Three protons and three neutrons in the 0f7/2 shell with a Gaussian force: bounds on the lowest I = 8, T = 0 level

Three protons and three neutrons occupy one j = 7/2 orbit, a finite basis of 16 states, as in the simplest model of ⁴⁶V on a ⁴⁰Ca core. In MeV,
H = −2 n₀ − 1.46 n₁ − 1.5 n₂ − 1.59 n₃ − 0.9 n₄ − 1.82 n₅ − 0.44 n₆ − 3.05 n₇,
where n_J counts the pairs of angular momentum J = 0, …, 7 (isospin 1 for even J, 0 for odd). The pair energies come, scaled and rounded, from an attraction ∝ exp(−r²/μ²) that acts only in even partial waves, with μ = 2 in units of the oscillator length. Bound E, the lowest of the six levels with total spin I = 8 and isospin T = 0.

Bounds are rounded outwards (lower ones down, upper ones up), and the certificate's collected terms down. Gaps and percentages come from the printed numbers.

⟨H⟩ depends only on the mean n_J ≥ 0, so minimizing it under any conditions that every state obeys bounds E from below. There are 6·5/2 = 15 pairs, so E ≥ 15·(−3.05) = −45.75. Written as a sum over pairs, T² fixes Y = n₀ + n₂ + n₄ + n₆ at T(T + 1)/2 + 3·6·4/8 = 9. Likewise I² fixes X = 2 n₁ + 6 n₂ + 12 n₃ + 20 n₄ + 30 n₅ + 42 n₆ + 56 n₇ at I(I + 1) + 6·4·j(j + 1) = 72 + 378 = 450. These sum rules give −32.07, at n₀ = 44/7, n₆ = 19/7 and n₇ = 6.

The square of the rank-k multipole operator (k = 2, …, 7) can't be negative. Recoupled into pairs, it is G_k = 6 + 2 Σ R_k(J) n_J ≥ 0, with R_k(J) = −8(−1)^J{7/2 7/2 J; 7/2 7/2 k} (a 6j symbol). The isovector one (k ≥ 1) is G′_k = 18 + 2 (Σ_(J even) − 3 Σ_(J odd)) R_k(J) n_J ≥ 0. The SO(5) quasi-spin Casimir gives n₀ = [(6 − v)(16 − v)/4 + t(t + 1)]/8 at seniority v and reduced isospin t. State counting allows (v, t) = (4, 1) and (6, 0), with n₀ = 1 and 0, so n₀ ≤ 1.

Of these 14 inequalities the minimum violates six. Each step imposes the violated one that raises the bound most. Only the closest runners-up are named, and bounds come from the unrounded minima.
1. G′₁ = 18 − (126 n₀ − 354 n₁ + 102 n₂ − 234 n₃ + 46 n₄ − 18 n₅ − 42 n₆ + 294 n₇)/63 is −20.8 there. Imposing G′₁ ≥ 0 gives E ≥ −26.63, at n₀ = 243/56, n₁ = 109/72, n₆ = 261/56 and n₇ = 323/72. In its place, G₇ (which was −6.6) would give −29.67, n₀ ≤ 1 would give −30.36 and G₃ (which was −6.8) would give −31.06.
2. Imposing n₀ ≤ 1 gives E ≥ −25.55, at n₀ = 1, n₁ = 109/72, n₂ = 187/48, n₆ = 197/48 and n₇ = 323/72. In its place, G₃ (which was −7.5) would give −25.70, G₅ (which was −3.8) would give −26.25 and G₇ (which was −0.34) would give −26.51.
3. G₃ = 6 − (462 n₀ + 286 n₁ + 22 n₂ − 186 n₃ − 202 n₄ + 6 n₅ + 238 n₆ − 98 n₇)/231 is −0.571 there. Imposing G₃ ≥ 0 gives E ≥ −25.49, at n₀ = 1, n₁ ≈ 1.25, n₂ = 187/48, n₃ ≈ 0.329, n₆ = 197/48 and n₇ ≈ 4.43.
Now all 14 hold. For a certificate, subtract the conditions with rounded multipliers, collect terms, and give all 15 pairs the lowest coefficient:
H ≥ H − 0.2531 G′₁ − 0.1281 (1 − n₀) − 0.09476 G₃ − 1.62 (Y − 9) − 0.01584 (X − 450)
≥ 16.4555 − 2.7962 n₀ − 2.7966 n₁ − 2.7963 n₂ − 2.7965 n₃ − 2.7349 n₄ − 2.3651 n₅ − 2.7964 n₆ − 2.7962 n₇
≥ 16.4555 − 15·2.7966 ≥ −25.50. The unrounded certificate, which isn't printed, proves the stronger −25.49.
Leaving out one group at a time, the linear program falls to −29.67 without the G′_k, to −25.66 without seniority and to −25.55 without the odd-rank G_k, and can spare the even-rank G_k.

Trial states in this sector bound E from above. One of greatest G₂, with n_J ≈ 0.49, 0.54, 2.64, 0.96, 2.35, 0.99, 3.53, 3.51, gives E ≤ −23.42. The best I = 8, T = 0 vector in 68 determinants (20 ms), with n_J ≈ 0.66, 0.54, 2.24, 0.91, 2.75, 1.01, 3.35, 3.55, gives E ≤ −23.51. The best vector's excess of 1.99 MeV over −25.50 comes from the certificate's terms (multiplier times value in the unrounded state), led by 0.2531·3.41 for G′₁ (43%), 0.09476·4.96 for G₃ (24%), 0.4315·1.01 for n₅ (22%), 0.0617·2.75 for n₄ (9%) and 0.1281·0.337 for (1 − n₀) (2%).

For O of the form a†a†a† (T1) or a†a†a (T2), the three-body terms of O†O + OO† ≥ 0 cancel, which leaves 37 matrix conditions on the n_J, of size ≤ 8. Step 3 violates 13, above all T2 at rank 1/2 and isospin 1/2. That one implies −99 n₀ − 66 n₁ + 5 n₂ + 100 n₃ + 136 n₄ + 12 n₅ − 72 n₆ + 52 n₇ ≥ 0, where step 3 has −194, and this cut alone gives −25.27. With all 37, a minimum (uncertified) has n_J ≈ 1.00, 0.56, 3.00, 0.92, 0.98, 0.83, 4.02, 3.69.
conditions | E ≥ | gap | time
sum rules | −32.07 | 347% | <1 ms
linear program | −25.49 | 80% | 2 ms
+ T1 | −25.45 | 79% | 30 ms
+ T2 | −24.20 | 28% | 70 ms
Gaps to the upper bound are shares of the 2.47 MeV of binding below −21.04, the mean energy of all T = 0 states. So −24.20 ≤ E ≤ −23.51 MeV, with the lower bound from the T2 row, whose own certificate isn't printed.

Nearby spins have these numbers of levels, two lower bounds and upper bound.
I | levels | linear program | + T1, T2 | E ≤
4 | 8 | −26.31 | −25.10 | −23.90
5 | 12 | −26.25 | −25.07 | −24.56
6 | 9 | −25.97 | −24.73 | −24.33
7 | 11 | −25.84 | −24.60 | −24.09
8 | 6 | −25.49 | −24.20 | −23.51
9 | 8 | −25.21 | −23.88 | −23.43
10 | 4 | −24.89 | −23.53 | −22.49
11 | 4 | −24.54 | −23.13 | −22.65
The lowest T = 0 level lies at or below −24.56. Run on all 14 possible spins, listed or not, the linear program leaves I ≤ 10 for it, the least bound among the rest being −24.54 at I = 11. Adding T1 and T2 leaves I ≤ 7, the least bound among the rest being −24.20 at I = 8.